Ground-state energy of a 1:1 mixture of point ions with Z = 1 and 5 in 2 dimensions

Classical point ions of the species P and Q, with charges Z = 1 and 5, fill a plane in the proportions 1:1. The pair energy is Z_i Z_j/r. A rigid background of charge density −1 neutralizes them, so a formula unit takes the area 6. Bound E₀, the infimum of the energy per formula unit PQ over all periodic arrangements, with any cell.

Bounds are rounded outwards (lower ones down, upper ones up). Gaps and other differences come from the printed bounds.

Write 1/r = ∫ exp(−τr²) dτ/√(πτ). Each Gaussian is nonnegative and so is its transform, so it contributes at least the larger of 0 and ½[6π/τ − 26], from the mean density and ΣZ² = 26, before the background removes the first term. They cross at τ = (3/13)π. Integrating gives Onsager's smearing bound, E₀ ≥ −2 × 26 × √(3/13) ≥ −24.980.

Neutral crystals can coexist as thick slabs, and their energies add. The table gives Ewald energies per particle. It has the pure crystals and the best compounds tried (overall or for this composition), whose free parameters are tuned within a range.
formula | structure type | if unmixed | change | value, at most
P | triangular | – | – | −1.960515
Q | triangular | – | – | −21.919232
PQ | checkerboard | −11.939874 | −0.059 | −11.998653
PQ | alternating rows (b/a = 1.3) | −11.939874 | 0.00095 | −11.938928
PQ | honeycomb | −11.939874 | 0.070 | −11.869695
PQ₂ | double rows (b/a = 3.73) | −15.266326 | −0.040 | −15.306371
P₂Q | double rows (b/a = 2.52) | −8.613421 | −0.063 | −8.676345
P₂Q | centred honeycomb | −8.613421 | −0.045 | −8.658044
P₄Q | squares in squares | −5.952258 | −0.047 | −5.999213
P₆Q | triangles in triangles | −4.811760 | −0.019 | −4.830337
The lowest combination with the right composition is PQ, with E ≤ −23.99730. Here PQ is p4mm with a = 2.449, P at (0, 0), Q at (1/2, 1/2).

More generally, replace each pair energy by a smooth h_ij(r) that is no larger. If the matrix of Fourier transforms ĥ_ij(k) is positive semidefinite, the sum of h over all pairs and self-pairs is a sum of squares over k, so keeping k = 0 alone gives E₀ ≥ [Σ n_i n_j ∫(h_ij − v_ij)/6 − Σ n_i h_ii(0)]/2, where n = 1, 1 and v_ij is the true pair energy. A semidefinite program takes h_ij as a Gaussian-smoothed pair energy plus a polynomial in r² times a Gaussian, and interval arithmetic verifies it. Its dual is the relaxed optimum, a set of neighbour shells (uncertified, and counted only above 0.02 neighbours) that no crystal need have. The table has the nearest shell of each kind of pair. Gaps are relative to the size of the upper bound.
method | P around P | Q around P | Q around Q | lower bound | gap | seconds (per Gaussian width)
Gaussians | – | – | – | −24.980 | 4.1% | –
degree 3 | 0.64 at 1.17 | 3.98 at 1.77 | 5.17 at 2.51 | −24.0340 | 0.15% | 0.2
degree 7 | 0.3 at 1.21 | 4.04 at 1.76 | 3.82 at 2.41 | −24.00243 | 0.021% | 0.3
degree 15 | 0.12 at 1.19 | 4.09 at 1.75 | 3.7 at 2.41 | −23.99967 | 0.0099% | 0.5
degree 25 | 0.12 at 1.19 | 4.08 at 1.75 | 3.7 at 2.41 | −23.99964 | 0.0098% | 1.2
So −23.99964 ≤ E₀ ≤ −23.99730. For comparison, PQ has 4 P around P at 2.45, 4 Q around P at 1.73 and 4 Q around Q at 2.45.

Do the species mix? For one species with Z = 1 at density 1, the same method proves an energy ε of at least −1.9605158 per particle. By scaling, a fully separated state, whatever its crystals, has E ≥ Σ n Z^(3/2) ε ≥ −23.87975, and the pure crystals above give E ≤ −23.87974. The combination above is lower, so mixing saves between 0.11755 and 0.1199 per formula unit.